Density-matrix bounds for SnF₂ as the Sn–F1 bond stretches, (6e, 6o)

The model geometry is C2v, with these bond lengths in Å: each Sn–F 1.95. Angle: F1–Sn–F2 96°. From there Sn–F1 is set to r = 1.7, 1.95, 2.3, 2.8, 3.3, 3.9 and 4.9 Å, the pieces moving rigidly. At each point H is the Coulomb Hamiltonian of 6 electrons in the 6 natural orbitals of a ¹A′ CASSCF/def2-SVP (core potential on Sn) solution, with 17 inner orbitals (12 a′, 5 a″) kept full. This finite model is defined by its integrals in double precision, and its lower bounds say nothing about the continuum.

Orbitals at 1.95 Å (Cs labels; main atomic weights; outer means beyond the valence shells):
1 (a′): σ(Sn–F); F 2p 72%, Sn 5s 15%
2 (a′): σ(Sn–F); F 2p 82%, Sn 5p 9%
3 (a′): on Sn; Sn 5s 72%, Sn 5p 20%
4 (a″): Sn 5pπ
5 (a′): σ*(Sn–F); Sn 5p 42%, F 2p 11%, non-valence 34%
6 (a′): partly outer

E(r) is H's lowest singlet eigenvalue, in millihartree (mEh) from −412.131 hartree. The correlation energy will mean its depth below the restricted Hartree–Fock solution of H that is reached from Φ, the closed-shell determinant of these orbitals with most weight in that state. How do the lower bounds hold up along this path, and do MP2 or coupled cluster fall below them?

Energy bounds are rounded outwards (lower ones down, upper ones up), and MP2, CCSD and CCSD(T) energies towards E. The bounds' gaps, and the percentages that follow, come from the printed numbers, and are rounded up where marked ≤.

⟨H⟩ is linear in the one- and two-electron density matrices (the moments), so its minimum under conditions that every state obeys is a lower bound, here certified in interval arithmetic. The minimizing moments are called the optimum. With annihilators a, occupations n = a†a and their total N, ⟨B†B⟩ ≥ 0 for any linear combination B of monomials aa (D), a†a† (Q) or a†a (G). For aaa (T1) or a†aa (T2), the three-electron terms cancel in ⟨B†B + BB†⟩ ≥ 0. The moments are spin-invariant, and obey the sum rules ⟨X(N − 6)⟩ = ⟨XS_z⟩ = 0 for X = 1 or a†a.

Full CI gives the trial state Ψ (¹A′), which is numerically exact, so the gaps below are the lower bounds' own slack.
r | natural occupations | weight of Φ | correlation energy | E ≤
1.7 Å | 1.99 1.98 1.94 0.06 0.02 0.01 | 0.96 | 49.1 | −12.574
1.95 Å | 1.99 1.98 1.94 0.05 0.02 0.02 | 0.96 | 52.8 | −53.177
2.3 Å | 1.98 1.97 1.94 0.05 0.03 0.02 | 0.95 | 58.6 | −21.940
2.8 Å | 1.98 1.95 1.90 0.10 0.05 0.02 | 0.92 | 73.3 | 42.269
3.3 Å | 1.98 1.95 1.64 0.36 0.05 0.02 | 0.80 | 113 | 81.150
3.9 Å | 1.98 1.96 1.29 0.71 0.04 0.02 | 0.63 | 166 | 95.449
4.9 Å | 1.98 1.96 1.07 0.93 0.04 0.02 | 0.52 | 216 | 99.015

Lower bounds, with each gap as a share of the correlation energy:
r | DQ | DQG | DQG+T1 | DQG+T1+T2
1.7 Å | −33.4 (42%) | −13.110 (1.1%) | −12.652 (0.16%) | −12.577 (0.0061%)
1.95 Å | −75.6 (42%) | −53.875 (1.3%) | −53.268 (0.17%) | −53.179 (≤ 0.0038%)
2.3 Å | −45.6 (40%) | −22.941 (1.7%) | −22.056 (0.20%) | −21.943 (0.0051%)
2.8 Å | 18.1 (33%) | 40.755 (2.1%) | 42.078 (0.26%) | 42.263 (0.0082%)
3.3 Å | 58.2 (20%) | 79.573 (1.4%) | 80.895 (0.23%) | 81.143 (0.0062%)
3.9 Å | 73.0 (14%) | 94.056 (0.84%) | 95.260 (0.11%) | 95.443 (0.0036%)
4.9 Å | 76.4 (10%) | 97.536 (0.68%) | 98.918 (0.045%) | 99.011 (0.0019%)
mean seconds | 0.07 | 0.1 | 0.2 | 1.0

Next is the DQG optimum, uncertified. An eigenvalue is the least value of a condition's mean square over B with coefficients of norm 1 (– if above −10⁻⁵).
r | DQG gap | largest difference from Ψ's occupations | T1 eigenvalue | T2 eigenvalue | gap closed by T1
1.7 Å | 0.536 | 0.0013 | −0.00098 | −0.0017 | 85%
1.95 Å | 0.698 | 0.0017 | −0.0013 | −0.0025 | 87%
2.3 Å | 1.001 | 0.0026 | −0.0023 | −0.0040 | 88%
2.8 Å | 1.514 | 0.0054 | −0.0046 | −0.0083 | 87%
3.3 Å | 1.577 | 0.0076 | −0.0070 | −0.0089 | 84%
3.9 Å | 1.393 | 0.0058 | −0.012 | −0.016 | 86%
4.9 Å | 1.479 | 0.0066 | −0.013 | −0.018 | 93%

At 1.95 Å, Ψ has the leading weights |222000⟩ 0.956, |220200⟩ 0.026, |112011⟩ 0.0068 (digits are occupations of that point's natural orbitals, in order). The DQG optimum violates T1, for example on orbitals 1, 2 [σ(Sn–F)], 3 [on Sn], 5 [σ*(Sn–F)] and 6 [partly outer]. Take B₁ = a₆↓a₃↑a₁↑ and B₂ = a₅↓a₂↑a₁↑ (braces are anticommutators).
rounded mean of | Ψ | DQG
{B₁†, B₁} = n₁↑n₃↑n₆↓ + (1−n₁↑)(1−n₃↑)(1−n₆↓) = 1 − n₁↑ − n₃↑ − n₆↓ + n₁↑n₃↑ + n₁↑n₆↓ + n₃↑n₆↓ | 0.0039 | 0.0030
{B₂†, B₂} = n₁↑n₂↑n₅↓ + (1−n₁↑)(1−n₂↑)(1−n₅↓) | 0.0009 | 0.0012
{B₁†, B₂} = [n₁↑ + (1−n₁↑)]a†₃↑a†₆↓a₅↓a₂↑ = a†₃↑a†₆↓a₅↓a₂↑ | 0.0017 | 0.0026
In the last column the cross term's size exceeds the Cauchy–Schwarz limit √(0.0030×0.0012) = 0.0019. For B = B₁ − B₂, ⟨B†B + BB†⟩ = 0.0030 + 0.0012 − 2×0.0026 = −0.0010, against 0.0014 in Ψ. Alone, this 2×2 block gives E ≥ −53.860, closing 2.1% of the gap.

That optimum also violates T2, for example on orbitals 1, 2 [σ(Sn–F)] and 3 [on Sn]. Take B₁ = a†₁↓a₃↑a₂↑ and B₂ = a†₂↓a₃↑a₁↑.
rounded mean of | Ψ | DQG
{B₁†, B₁} = (1−n₁↓)n₂↑n₃↑ + n₁↓(1−n₂↑)(1−n₃↑) = n₁↓ − n₁↓n₂↑ − n₁↓n₃↑ + n₂↑n₃↑ | 0.00316 | 0.00525
{B₂†, B₂} = n₁↑(1−n₂↓)n₃↑ + (1−n₁↑)n₂↓(1−n₃↑) | 0.00454 | 0.00201
{B₁†, B₂} = −[n₃↑ + (1−n₃↑)]a†₂↑a†₂↓a₁↓a₁↑ = −a†₂↑a†₂↓a₁↓a₁↑ | −0.00377 | −0.00376
In the last column the cross term's size exceeds the Cauchy–Schwarz limit √(0.00525×0.00201) = 0.00325. For B = B₁ + 2B₂, ⟨B†B + BB†⟩ = 0.00525 + 4×0.00201 − 4×0.00376 = −0.00175, against 0.00624 in Ψ. Alone, this 2×2 block gives E ≥ −53.871, closing 0.6% of the gap.

At 3.3 Å, where the DQG gap is largest in mEh, Ψ has the leading weights |222000⟩ 0.795, |220200⟩ 0.172, |202020⟩ 0.016. The DQG optimum violates T2, for example on orbitals 1 [σ(Sn–F2)], 2 [on Sn], 4 [σ*(Sn–F1)] and 6 [partly outer]. Take B₁ = a†₄↓a₆↑a₂↓ and B₂ = a†₄↓a₆↑a₁↓.
rounded mean of | Ψ | DQG
{B₁†, B₁} = n₂↓(1−n₄↓)n₆↑ + (1−n₂↓)n₄↓(1−n₆↑) = n₄↓ − n₂↓n₄↓ + n₂↓n₆↑ − n₄↓n₆↑ | 0.0107 | 0.0061
{B₂†, B₂} = n₁↓(1−n₄↓)n₆↑ + (1−n₁↓)n₄↓(1−n₆↑) | 0.0011 | −0.0008
{B₁†, B₂} = [(1−n₄↓)n₆↑ − n₄↓(1−n₆↑)]a†₂↓a₁↓ = −(n₄↓ − n₆↑)a†₂↓a₁↓ | −0.0030 | −0.0045
The last column's −0.0008 for B₂ is already impossible, and the cross term makes it worse. For B = B₁ + 2B₂, ⟨B†B + BB†⟩ = 0.0061 − 4×0.0008 − 4×0.0045 = −0.0151, against 0.0031 in Ψ. Alone, this 2×2 block gives E ≥ 79.617, closing 2.8% of the gap.

That optimum also violates T1, for example on orbitals 1 [σ(Sn–F2)], 2 [on Sn], 3 [σ(Sn–F1)] and 6 [partly outer]. Take B₁ = a₆↑a₃↑a₂↑ and B₂ = a₆↑a₃↑a₁↑.
rounded mean of | Ψ | DQG
{B₁†, B₁} = n₂↑n₃↑n₆↑ + (1−n₂↑)(1−n₃↑)(1−n₆↑) = 1 − n₂↑ − n₃↑ − n₆↑ + n₂↑n₃↑ + n₂↑n₆↑ + n₃↑n₆↑ | 0.0101 | 0.0069
{B₂†, B₂} = n₁↑n₃↑n₆↑ + (1−n₁↑)(1−n₃↑)(1−n₆↑) | 0.0011 | −0.0007
{B₁†, B₂} = [n₃↑n₆↑ − (1−n₃↑)(1−n₆↑)]a†₂↑a₁↑ = −(1 − n₃↑ − n₆↑)a†₂↑a₁↑ | −0.0029 | −0.0046
The last column's −0.0007 for B₂ is already impossible, and the cross term makes it worse. For B = B₁ + 2B₂, ⟨B†B + BB†⟩ = 0.0069 − 4×0.0007 − 4×0.0046 = −0.0143, against 0.0029 in Ψ. Alone, this 2×2 block gives E ≥ 79.609, closing 2.3% of the gap.

At 4.9 Å, Ψ has the leading weights |222000⟩ 0.520, |220200⟩ 0.450, |202020⟩ 0.011. The DQG optimum violates T2, for example on orbitals 2 [on Sn], 3 [σ(Sn–F1)] and 4 [σ*(Sn–F1)]. Take B₁ = a†₂↓a₄↑a₂↑ and B₂ = a†₄↓a₄↑a₃↑.
rounded mean of | Ψ | DQG
{B₁†, B₁} = n₂↑(1−n₂↓)n₄↑ + (1−n₂↑)n₂↓(1−n₄↑) = n₂↓ − n₂↑n₂↓ + n₂↑n₄↑ − n₂↓n₄↑ | 0.001 | 0.001
{B₂†, B₂} = n₃↑n₄↑(1−n₄↓) + (1−n₃↑)(1−n₄↑)n₄↓ | 0.000 | 0.000
{B₁†, B₂} = [n₄↑ + (1−n₄↑)]a†₂↑a†₄↓a₃↑a₂↓ = a†₂↑a†₄↓a₃↑a₂↓ | 0.000 | −0.008
In the last column B₂ has a mean square of about zero, which by Cauchy–Schwarz leaves no room for such a cross term. For B = B₁ + B₂, ⟨B†B + BB†⟩ = 0.001 + 0.000 − 2×0.008 = −0.015, against 0.001 in Ψ. Alone, this 2×2 block, the better of two tried, gives E ≥ 98.012, closing 32% of the gap.

MP2, CCSD (iterated from the CISD amplitudes) and CCSD(T) are floating-point values for the same H, on the restricted Hartree–Fock solution that Φ relaxes to. A value below a lower bound is marked with the first rung that shows it. Unmarked values lie above E.
r | HOMO–LUMO gap (hartree) | MP2 | CCSD | CCSD(T)
1.7 Å | 0.51 | 3.9 | −12.471 | −12.534
1.95 Å | 0.51 | −35.2 | −53.055 | −53.127
2.3 Å | 0.51 | −1.6 | −21.791 | −21.877
2.8 Å | 0.43 | 68.6 | 42.444 | 42.344
3.3 Å | 0.33 | 126.1 | 81.268 | 81.203
3.9 Å | 0.21 | 157.8 | 95.464 | 95.459
4.9 Å | 0.13 | 141.6 | 99.055 | 99.004 < DQG+T1+T2
CCSD(T) is below this H's exact energy at 4.9 Å, by at least 99.011 − 99.004 = 0.007 mEh (0.0032% of the correlation energy).

One point's lower bound and another's upper bound enclose E(4.9 Å) − E(1.95 Å), which the trial energies put at 152.192.
conditions | at least | at most | width over that
DQG | 97.536 − (−53.177) = 150.713 | 99.015 − (−53.875) = 152.89 | 1.4%
DQG+T1 | 98.918 − (−53.177) = 152.095 | 99.015 − (−53.268) = 152.283 | 0.12%
DQG+T1+T2 | 99.011 − (−53.177) = 152.188 | 99.015 − (−53.179) = 152.194 | 0.0039%
DQ proves that 1.95 Å is the lowest of these points in this orbital space.